The order of 2 forms of C₄H₃FO, by two-sided energy bounds

A. 2-Fluorofuran, C₄H₃FO, is the planar ring O–C(F)–CH–CH–CH, numbered 1 to 5 in that order, with F6 on C2. The ring atoms lie on a circle in the yz plane, with z pointing from its centre to O1 and numbers increasing from +z towards +y, and outside bonds are radial. It has O1–C2 = 1.32, C2–C3 = 1.37, C3–C4 = 1.44, C4–C5 = 1.37, C5–O1 = 1.36, C2–F6 = 1.31 and C–H = 1.09 Å. Its state is the lowest ¹A′ in Cs, from π₁² π₂² π₃² π₄².
B. 3-Fluorofuran, C₄H₃FO, is the planar ring O–CH–C(F)–CH–CH, numbered 1 to 5 in that order, with F6 on C3. The ring atoms lie on a circle in the yz plane, with z pointing from its centre to O1 and numbers increasing from +z towards +y, and outside bonds are radial. It has O1–C2 = 1.35, C2–C3 = 1.37, C3–C4 = 1.42, C4–C5 = 1.38, C5–O1 = 1.34, C3–F6 = 1.33 and C–H = 1.09 Å. Its state is the lowest ¹A′ in Cs, from π₁² π₂² π₃² π₄².

At each geometry Ĥ is the Coulomb Hamiltonian of 8 π electrons (36 more are frozen) in 6 orbitals: the highest occupied π orbitals of restricted Hartree–Fock in cc-pVDZ, and the virtual combinations that complete the STO-3G π space by largest overlap. Its rounded integrals define a finite-basis problem, not the continuum one. Bound the energy differences, in mEh, from k Lanczos steps on each Hartree–Fock (HF) determinant. Bounds are rounded outwards. Widths are taken from the printed bounds; other table entries, intermediate steps and diagnostics use unrounded values.

As exceptions, Ritz differences, bounds on differences and percentages based on them come from bounds that are already rounded. The percentage after “at least” is rounded down.

Count each spectrum from its own HF energy (−327.485 Eh for A), so that the first Lanczos element is a₁ = 0. Later diagonal elements are a_k, and off-diagonal ones b_k. β is the second level rounded down, proved by an untimed Cholesky factorization of the whole matrix with its lowest state lifted. Percentages are the largest uncertified weights of excitations.
form | HF energy | states | second level | β | largest part of b₁² | b₁ | a₂ | b₂
A | 0 | 105 | 39% π₃ → π₅ | 271 | 24% π₃ π₄ → π₅ π₆ | 203.04 | 909.53 | 398.52
B | 2.12193 | 105 | 40% π₃ → π₅ | 263 | 23% π₃ π₄ → π₅ π₆ | 203.22 | 900.43 | 394.07

The lowest Ritz value U is an upper bound, and Temple's U − σ²/(β − U) a lower one. Lehmann's, the best from the same moments, is the lowest level after adding the diagonal element that makes β an eigenvalue. Take k = 2. For A, U = 909.53/2 − √(909.53²/4 + 203.04²) ≈ −43.27, with the residual σ = 398.52×43.27/√(203.04² + 43.27²) = 83.06, so Temple gives −43.27 − 83.06²/314.27 ≈ −65.3. Lehmann's extra element is 271 + 398.52²/(909.53 − 271 + 203.04²/271) = 471.9, which gives −61.3. For B, U = 900.43/2 − √(900.43²/4 + 203.22²) ≈ −43.74, with the residual σ = 394.07×43.74/√(203.22² + 43.74²) = 82.92, so Temple gives −43.74 − 82.92²/306.74 ≈ −66.2. Lehmann's extra element is 263 + 394.07²/(900.43 − 263 + 203.22²/263) = 458.5, which gives −62.2.

To enclose the difference between B and A (uncertified, 1.494), start from that of the HF energies, add a bound on the first one's correlation energy, and subtract the opposite bound on the second's. The correlation energies shown use Lehmann's bound:
k | ms | correlation, A | correlation, B | Ritz difference (no bound) | Temple | Lehmann | width/difference
1 | 0.4 | [−152.2, 0] | [−157.1, 0] | 2.1 | [−155.0, 154.4] | [−155.0, 154.4] | 210
2 | 0.7 | [−61.3, −43.2] | [−62.2, −43.7] | 1.6 | [−20.9, 23.8] | [−16.9, 19.8] | 25
3 | 0.9 | [−51.4, −48.0] | [−52.2, −48.6] | 1.52 | [−3.4, 6.1] | [−2.1, 5.0] | 4.8
4 | 1 | [−49.64, −48.94] | [−50.31, −49.60] | 1.46 | [0.49, 2.44] | [0.75, 2.17] | 0.95
6 | 1 | [−49.247, −49.188] | [−49.871, −49.825] | 1.48 | [1.414, 1.587] | [1.438, 1.544] | 0.071
8 | 2 | [−49.220, −49.214] | [−49.848, −49.843] | 1.49 | [1.485, 1.504] | [1.487, 1.499] | 0.0080

Against the uncertified −49.217 and −49.845, the printed upper bounds at k = 4 are off by 0.277 and 0.245, which cancel to 0.032 in their difference. In the enclosure they add, along with Lehmann's 0.423 and 0.465, to 1.41 before its own rounding. The first row to prove that B lies above A is k = 4. Correlation within this space lowers the difference by at least 29%.

form | largest weights (uncertified) | correlation, k = 8 | above A | kJ/mol | CCSD(T), kJ/mol
A | 94% RHF and 2.0% π₃ π₄ → π₅ π₆ | [−49.220, −49.214] | 0 | 0 | 0
B | 94% RHF and 1.9% π₄² → π₅² | [−49.848, −49.843] | [1.487, 1.499] | [3.90, 3.94] | 3

The last column, uncertified, correlates the valence electrons in all of cc-pVDZ. It puts B 23% below the middle of its interval, an effect of the small space that the bounds do not cover.